Dicke model of 20 + 5 qubits

Qubits with Pauli matrices X, Y, Z form groups of N = 20 and 5, and Σₛ sums over group s. They couple to an untruncated mode through q = a + a† and yₛ = ΣₛXᵢ/√Nₛ. In units of a's quantum,
H = a†a + 0.25Σ₁Zᵢ + 0.75Σ₂Zᵢ + 0.3qy₁ + 0.3qy₂.
Enclose the ground energy E over all spin sectors, and ⟨q²⟩.

Bounds and percentage ranges are rounded outwards (lower ends down, upper ends up), and product states' energies are rounded up. Gaps and percentage errors come from the printed numbers.

With |A|² = A†A, a†a = |a − a†|²/4 + q²/4 − 1/2, so the commuting coordinates x = (q, y₁, y₂) have the potential xᵀKx/4, with K = [1, 0.6, 0.6; 0.6, 0, 0; 0.6, 0, 0]. The qubits' splittings are Δ = 0.5, 1.5. If each group were an oscillator (Holstein–Primakoff), the squared frequencies would be the eigenvalues of diag(1, 0.5, 1.5)(K + diag(0, 0.5, 1.5)), so z³ − 3.5z² + 2.3425z − 0.0225 = 0 and z ≈ 0.00975, 0.887, 2.60. The unrounded roots estimate E as (Σ√z − 3)/2 − 8.75 ≈ −8.9230. A product state with ⟨X⟩ = 0, 0, and each mode in its best Gaussian state, gives E ≤ −8.7500. Ritz's method on 2976 permutation-symmetric states about it gives E ≤ −8.9033, a gain of C ≈ 0.153.

From below, subtract |A|²/4 for one operator A on each mode and each qubit, as if the ground state were a Gaussian in x.
For a: A = (a − a†) + 0.88q + 0.51y₁ + 0.26y₂. Its commutator leaves (0.88 − 1)/2 = −0.06.
For a qubit of group 1: A = −icY + 0.73(X − y₁/√20) + (0.34q + 0.51y₁ − 0.05y₂)/√20. Its own X has the weight 0.73 + (0.51 − 0.73)/20 = 0.719, so c = 0.5/0.719 ≈ 0.69541 makes the commutator supply 0.25Z. In the sum over the group, Σ(X − y/√N)² = N − y² and its cross terms cancel, so the group costs 20(c² + 0.73²)/4 ≤ 5.0825.
For a qubit of group 2: A = −icY + 1.25(X − y₂/√5) + (0.31q − 0.09y₁ + 1.21y₂)/√5. Its own X has the weight 1.25 + (1.21 − 1.25)/5 = 1.242, so c = 1.5/1.242 ≈ 1.20773, and the cost is 5(c² + 1.25²)/4 ≤ 3.7764.
Let W's rows be the linear forms in x that end each A. What is left of K is
K + diag(0, 0.73², 1.25²) − WᵀW = [0.0139, 0.0057, 0.0131; 0.0057, 0.0046, 0.0018; 0.0131, 0.0018, 0.0283].
That is positive semidefinite, with the nonzero pivots 0.014, 0.0023, 0.010, so E ≥ −0.06 − 5.0825 − 3.7764 = −8.9189.

With more digits, and with parts of W left out:
restriction | lower bound | gap/C | time
no x in the mode's A (adiabatic) | −9.251 | 2.3 | 20 ms
W diagonal | −9.728 | 5.4 | 20 ms
no q in the qubits' A | −9.004 | 0.66 | 10 ms
no y in the mode's A | −9.107 | 1.3 | 10 ms
no restriction | −8.9083 | 0.033 | 10 ms
The oscillator estimate is too low by 9.6% to 13% of C.

Re-optimized squares give H + 0.05q² ≥ −8.8198 and H − 0.01q² ≥ −8.9327. Subtracting E ≤ −8.9033 and dividing shows 1.67 ≤ ⟨q²⟩ ≤ 2.94 in the ground state, where a's vacuum has 1.

With one thing changed, and C taken afresh in each row:
change | product state's ⟨X⟩ | its energy | oscillator estimate | E | gap/C
mode–qubit couplings × 0.25 | 0, 0 | −8.7500000 | −8.7561093 | [−8.7561064, −8.7561051] | 2.1e-4
× 0.5 | 0, 0 | −8.750000 | −8.775941 | [−8.775874, −8.775853] | 8.1e-4
× 0.75 | 0, 0 | −8.75000 | −8.81629 | [−8.81569, −8.81546] | 0.0035
× 1.5 | 0.905, 0.817 | −11.276 | unstable | [−11.412, −11.316] | 2.4
× 2 | 0.972, 0.941 | −17.425 | unstable | [−17.513, −17.440] | 4.9
each N × 4 | 0, 0 | −35.0000 | −35.1730 | [−35.1679, −35.1648] | 0.019
each N × 20 | 0, 0 | −175.0000 | −175.1730 | [−175.1719, −175.1708] | 0.0064